Casimir bounds for Fe₆Cr₃ as a 9-site fragment of the face-centred cubic lattice

Sites 1, 5, 9 are Cr³⁺ (s = 3/2); sites 2, 3, 4, 6, 7, 8 are Fe³⁺ (s = 5/2). H = Σ J Sᵢ·Sⱼ over 18 bonds (model values, cm⁻¹):
J = 12 on 1–3, 1–4, 2–5, 3–5, 4–5, 5–6, 5–7, 5–8, 6–9, 7–9
J = 10 on 2–3, 2–6, 3–6, 4–7, 4–8, 7–8
J = 8 on 1–5, 5–9
Bound E₀, the lowest of its 2,985,984 energies, by splitting H into solvable pieces.

Bounds are rounded outwards (lower ones down, upper ones up). Gaps, the slack and its shares come from the printed numbers.

If H is a sum of pieces, E₀ is at least the sum of their lowest eigenvalues. S(A) sums the spins on the sites A, so S(A)² = Σ s(s+1) + 2Σ Sᵢ·Sⱼ. Two such spins of sizes a and b, coupled to c (written a ⊗ b → c), have S(A)·S(B) = [c(c+1) − a(a+1) − b(b+1)]/2. Images are under the 4 symmetries generated by (2 8)(3 4)(6 7) and (1 9)(3 6)(4 7).

Minimizing each bond, E₀ ≥ −10×12×(3/2)×(5/2 + 1) − 2×8×(3/2)×(3/2 + 1) − 6×10×(5/2)×(5/2 + 1) = −1215. That would need S₅·S(1,2,3,4,6,7,8,9) = −2×3.75 − 6×5.25 = −39, below its minimum −28.5.

A star is a site with some of its neighbours. A linear program shares the couplings among stars:
  7 S₅·S(1,2,3,4,6,7,8,9) ≥ −7×(3/2)×(18 + 1) = −199.5
  5 S₃·S(1,2,5,6) ≥ −5×(5/2)×(8 + 1) = −112.5; likewise S₄·S(1,5,7,8), S₆·S(2,3,5,9) and S₇·S(4,5,8,9)
  S₁·S(3,4,5) ≥ −(3/2)×(13/2 + 1) = −11.25; likewise S₉·S(5,6,7)
  5 S₂·S(3,5,6) ≥ −5×(5/2)×(13/2 + 1) = −93.75; likewise S₈·S(4,5,7)
  6 S₁·S(3,4) ≥ −6×(3/2)×(5 + 1) = −54; likewise S₉·S(6,7)
Pairs in several pieces get their full J: 6 + 5 + 1 = 12 on 1–3; 7 + 1 = 8 on 1–5; 2×5 = 10 on 2–3, 3–6; 7 + 5 = 12 on 2–5, 3–5 (and pairs equivalent by symmetry). So E₀ ≥ −199.5 − 4×112.5 − 2×11.25 − 2×93.75 − 2×54 = −967.5. No weights do better: ⟨Sᵢ·Sⱼ⟩ = −4.5 on 1–3, 1–4, 6–9, 7–9; −2.25 on 1–5, 5–9; −7.5 on 2–3, 2–6, 4–8, 7–8; −3.75 on 2–5, 5–8; −4.125 on 3–5, 4–5, 5–6, 5–7; −6.375 on 3–6, 4–7 obeys all such inequalities at this energy. But it makes S(2,3,5,6)² = 30 + 2×(−2×7.5 − 3.75 − 2×4.125 − 6.375) = −36.75, below its minimum 0.

Adding triangles and tetrahedra:
  4 S₁·S(3,4,5) ≥ −4×(3/2)×(13/2 + 1) = −45; likewise S₉·S(5,6,7)
  5 S(2,3,5,6)² ≥ 0; likewise S(4,5,7,8)²
  6 S₁·S(3,4) ≥ −6×(3/2)×(5 + 1) = −54; likewise S₉·S(6,7)
  S(1,3,5)² ≥ (1/2)×(3/2) = 0.75; likewise S(1,4,5)², S(5,6,9)² and S(5,7,9)²
  2 S₅·S(2,8) ≥ −2×(3/2)×(5 + 1) = −18
Pairs in several pieces get their full J: 6 + 4 + 2 = 12 on 1–3; 4 + 2×2 = 8 on 1–5; 10 + 2 = 12 on 2–5, 3–5 (and pairs equivalent by symmetry). Subtract the squares' s(s+1) terms, 18×3.75 + 34×8.75 = 365. So E₀ ≥ −2×45 − 2×54 + 4×0.75 − 18 − 365 = −578. Bicliques such as S(3,5)·S(1,2,6) gain nothing.

S(A)², S(B)² and S(A)·S(B) commute, so mixed pieces are solvable too, bonded or not:
  4 S₃·S(1,2,5,6) + (5/4) S(1,2,5,6)² is least at 5/2 ⊗ 4 → 3/2: 4×(−25/2) + (5/4)×20 = −25 [4 images]
  2 S₅·S(2,3,6,8) + (3/8) S(2,3,6,8)² is least at 3/2 ⊗ 4 → 5/2: 2×(−15/2) + (3/8)×20 = −15/2 [2 images]
  −(5/2) S₁·S(2,5,6) + (3/4) S(2,5,6)² is least at 3/2 ⊗ 5/2 → 4: −(5/2)×(15/4) + (3/4)×(35/4) = −45/16 [4 images]
  8 S₁·S(3,4,5) + S(3,4,5)² is least at 3/2 ⊗ 11/2 → 4: 8×(−39/4) + (143/4) = −169/4 [2 images]
  −(3/4) S₂·S(4,7,8) + (5/8) S(4,7,8)² is least at 5/2 ⊗ 3/2 → 4: −(3/4)×(15/4) + (5/8)×(15/4) = −15/32 [2 images]
  −2 S₃·S₄ ≥ −2×(5/2)×(5/2) = −25/2; likewise S₆·S₇
Pairs in several pieces get their full J: 5/2 − 5/2 = 0 on 1–2, 1–6; 8 + 4 = 12 on 1–3; 8 + 2×5/2 − 2×5/2 = 8 on 1–5; 4 + 5/2 + 3/2 + 5/4 + 3/4 = 10 on 2–3; 3/4 − 3/4 = 0 on 2–4; 2×5/2 + 2×2 + 2×3/2 = 12 on 2–5; 2×3/4 − 2×3/4 = 0 on 2–8; 2 − 2 = 0 on 3–4; 4 + 5/2 + 2×2 + 3/2 = 12 on 3–5; 2×4 + 5/4 + 3/4 = 10 on 3–6 (and pairs equivalent by symmetry). Subtract the squares' s(s+1) terms, (107/4)×(35/4) + 15×(15/4) = 4645/16. So E₀ ≥ −4×25 − 2×15/2 − 4×45/16 − 2×169/4 − 2×15/32 − 2×25/2 − 4645/16 = −527.

Any state's mean energy bounds E₀ from above. A collinear state with 3, 4, 5, 9 down frustrates 2–6, 3–5, 4–5, 5–9, 7–8 and gives −4×62.5 − 8×45 − 18 + 18 + 2×45 + 2×62.5 = −395. In a coupled state Sᵢ acts as gᵢS(A) (projection theorem), with g = 1 at first. Joining A to B adds the energy K times the product S(A)·S(B), where K = Σ J gᵢgⱼ over the bonds between them:
  Align S(2,8) to 5: g = 1/2.
  Align S(3,4) to 5: g = 1/2.
  Align S(6,7) to 5: g = 1/2.
  S(6,7) with S₉, 5 ⊗ 3/2 → 7/2: product (15.75 − 30 − 3.75)/2 = −9, K = 2×12×(1/2) = 12, energy −108; g scales by (30 − 9)/15.75 = 4/3 and −1/3.
  S₁ with S(3,4), 3/2 ⊗ 5 → 7/2: product (15.75 − 3.75 − 30)/2 = −9, K = 2×12×(1/2) = 12, energy −108; g scales by (3.75 − 9)/15.75 = −1/3 and 4/3.
  S(1,3,4) with S(6,7,9), 7/2 ⊗ 7/2 → 2: product (6 − 15.75 − 15.75)/2 = −12.75, K = 2×10×(2/3)×(2/3) = 80/9, energy −340/3; g scales by 1/2 and 1/2.
  S(1,3,4,6,7,9) with S₅, 2 ⊗ 3/2 → 7/2: product (15.75 − 6 − 3.75)/2 = 3, K = 2×8×(−1/6) + 4×12×(1/3) = 40/3, energy 40; g scales by (6 + 3)/15.75 = 4/7 and 3/7.
  S(1,3…7,9) with S(2,8), 7/2 ⊗ 5 → 3/2: product (3.75 − 15.75 − 30)/2 = −21, K = 4×10×(4/21)×(1/2) + 2×12×(3/7)×(1/2) = 188/21, energy −188.
So E₀ ≤ −2×108 − 340/3 + 40 − 188 = −1432/3, with S = 3/2.

method | certified E₀ | relative gap to −494.37
18 bonds | ≥ −1215.00 | 146%
+ 307 stars | ≥ −967.50 | 95.7%
+ 14 triangles and tetrahedra | ≥ −578.00 | 17%
+ 20 bicliques | ≥ −578.00 | 17%
16 pieces as above | ≥ −527.00 | 6.6%
best mixed pieces found (0.2 s) | ≥ −519.86 | 5.2%
SDP, ⟨O†O⟩ ≥ 0 for O linear in the spins (13 moments, <0.1 s) | ≥ −606.46 | 23%
SDP, O quadratic (204 moments, 0.1 s) | ≥ −500.72 | 1.3%
collinear | ≤ −395.00 | 20%
coupled | ≤ −477.33 | 3.4%
matrix-product state (80 multiplets kept, S = 3/2, 2 s) | ≤ −494.37 | 0

Uncertified ⟨Sᵢ·Sⱼ⟩, averaged over images, in the matrix-product state (coupled state in brackets): −4.33 (−4.50) on 1–3, −0.76 (−0.50) on 1–5, −2.53 (−2.00) on 2–3, −4.31 (−4.50) on 2–5, 1.03 (1.00) on 3–5, −5.97 (−5.67) on 3–6. The last split's slack, −494.37 + 527 = 32.63, divides among its pieces by how far their means in that state (from unrounded correlations) exceed their minima:
piece | mean | minimum | share with images
4 S₃·S(1,2,5,6) + 1.25 S(1,2,5,6)² | −22.4 | −25 | 32%
−2.5 S₁·S(2,5,6) + 0.75 S(2,5,6)² | −0.84 | −2.8125 | 24%
8 S₁·S(3,4,5) + S(3,4,5)² | −39.0 | −42.25 | 20%
−2 S₃·S₄ | −10.96 | −12.5 | 9%
−0.75 S₂·S(4,7,8) + 0.625 S(4,7,8)² | 0.93 | −15/32 | 9%
2 S₅·S(2,3,6,8) + 0.375 S(2,3,6,8)² | −6.56 | −7.5 | 6%